Bottom of the lowest band, from local energies, in a rectangular lattice with plane group p2mg

A particle in the infinite continuum has H = −∇² + V, where

V = −1.5 C₁ + 0.8 C₂
C₁ = cos y
C₂ = sin x sin 2y

The coordinates are the phases bᵢ·r of the cell's reciprocal basis, so ∇² = ∂x² + 0.75∂y², with energies in units of ħ²b₁²/2m. Reciprocal vectors G = (h, j) have integer entries, and |G|² = h² + 0.75j². Bound the least energy E₀, which is measured from V's mean.

Bounds are rounded outwards (lower ones down, upper ones up). Percentages come from the printed numbers.

Term by term V ≥ −(1.5×1 + 0.8×1) = −2.3, and subdividing the cell proves V ≥ v = −2. To improve on E₀ ≥ −2, write H = (∇ + ∇S)†·(∇ + ∇S) + ε, with S real and periodic. Here ε = V + ∇²S − |∇S|² is the local energy of exp(−S). The first term is nonnegative and annihilates exp(−S), so min ε ≤ E₀ ≤ max ε (Barta).

Build S from C₁ and C₂. Each symmetrized wave C below has −∇²C = tC, so its coefficient in ∇Cᵢ·∇Cⱼ is that in CᵢCⱼ times (tᵢ + tⱼ − t)/2.

wave | t | size at most
C₁ | 0.75 | 1
C₂ | 4 | 1
C₃ = sin x sin y | 1.75 | 1
C₄ = cos 2y | 3 | 1
C₅ = cos 2x | 4 | 1
C₆ = sin x sin 3y | 7.75 | 1
C₇ = cos 4y | 12 | 1
C₈ = cos 2x cos 4y | 16 | 1

C₁² = 1/2 + (1/2) C₄, so |∇C₁|² = 3/8 − (3/8) C₄
C₁C₂ = (1/2) C₃ + (1/2) C₆, so ∇C₁·∇C₂ = (3/4) C₃ − (3/4) C₆
C₂² = 1/4 − (1/4) C₅ − (1/4) C₇ + (1/4) C₈, so |∇C₂|² = 1 − (1/2) C₅ + (1/2) C₇ − C₈

For S = s₁C₁ + s₂C₂, ε has mean −0.375 s₁² − s₂², and its terms include C₁ times −1.5 − 0.75 s₁ and C₂ times 0.8 − 4 s₂.

The coefficients −2 and 0.2 would make ∇²S cancel V. Tuned for a term-by-term estimate, S = −0.1 C₁ + 0.2 C₂ gives
ε = −0.04375 − 1.425 C₁ + 0.03 C₃ + 0.00375 C₄ + 0.02 C₅ − 0.03 C₆ − 0.02 C₇ + 0.04 C₈.
The waves add up to at most 1.5688 in size, so E₀ ≥ −1.613.

Tuned for the true minimum, S = −0.71 C₁ + 0.17 C₂ gives
ε = −0.2179375 − 0.9675 C₁ + 0.12 C₂ + 0.18105 C₃ + 0.1890375 C₄ + 0.01445 C₅ − 0.18105 C₆ − 0.01445 C₇ + 0.0289 C₈.
At (π/2, 0), ε ≈ −1.054, and subdivision proves −1.062 ≤ ε ≤ 0.99 everywhere.

Since min ε is concave in S, it can be maximized numerically, and then proved by subdivision. The listed waves join S in order of their terms' sizes in the last ε above. The shortfall is measured from the upper end of −0.848710 ≤ E₀ ≤ −0.848709, which Ritz's method and a Schur complement give in 469 fully symmetric functions (the ground state is positive, so it has that symmetry).

waves in S | rounded coefficients of C₁, C₂ | E₀ ≥ | relative shortfall | time
C₁ and C₂ | −0.70, 0.17 | −1.059 | 25% | 21 ms
+ C₃, C₄ | −1.1, 0.09 | −0.920 | 8.4% | 59 ms
+ C₅, C₆, C₇, C₈ | −1.2, 0.12 | −0.880 | 3.7% | 0.1 s
+ 8 more from the previous row's ε | −1.4, 0.12 | −0.8538 | 0.60% | 0.2 s
+ 16 more from the previous row's ε | −1.4, 0.13 | −0.84915 | 0.052% | 2.1 s

The dual of the first row minimizes the energy over densities subject only to the uncertainty relation ⟨−∇²⟩ ≥ (9/64) ⟨C₁⟩²/⟨3/8 − (3/8) C₄⟩ and those for other mixtures of C₁ and C₂. These means are uncertified:

mean of | relaxed density | ground state
C₁ | 0.73 | 0.74
C₂ | −0.32 | −0.11
−∇² | 0.30 | 0.36

Second-order perturbation theory gives −1.5²×(1/2)/0.75 − 0.8²×(1/4)/4 ≈ −1.540, which is provably too low, by about 81% of |E₀|.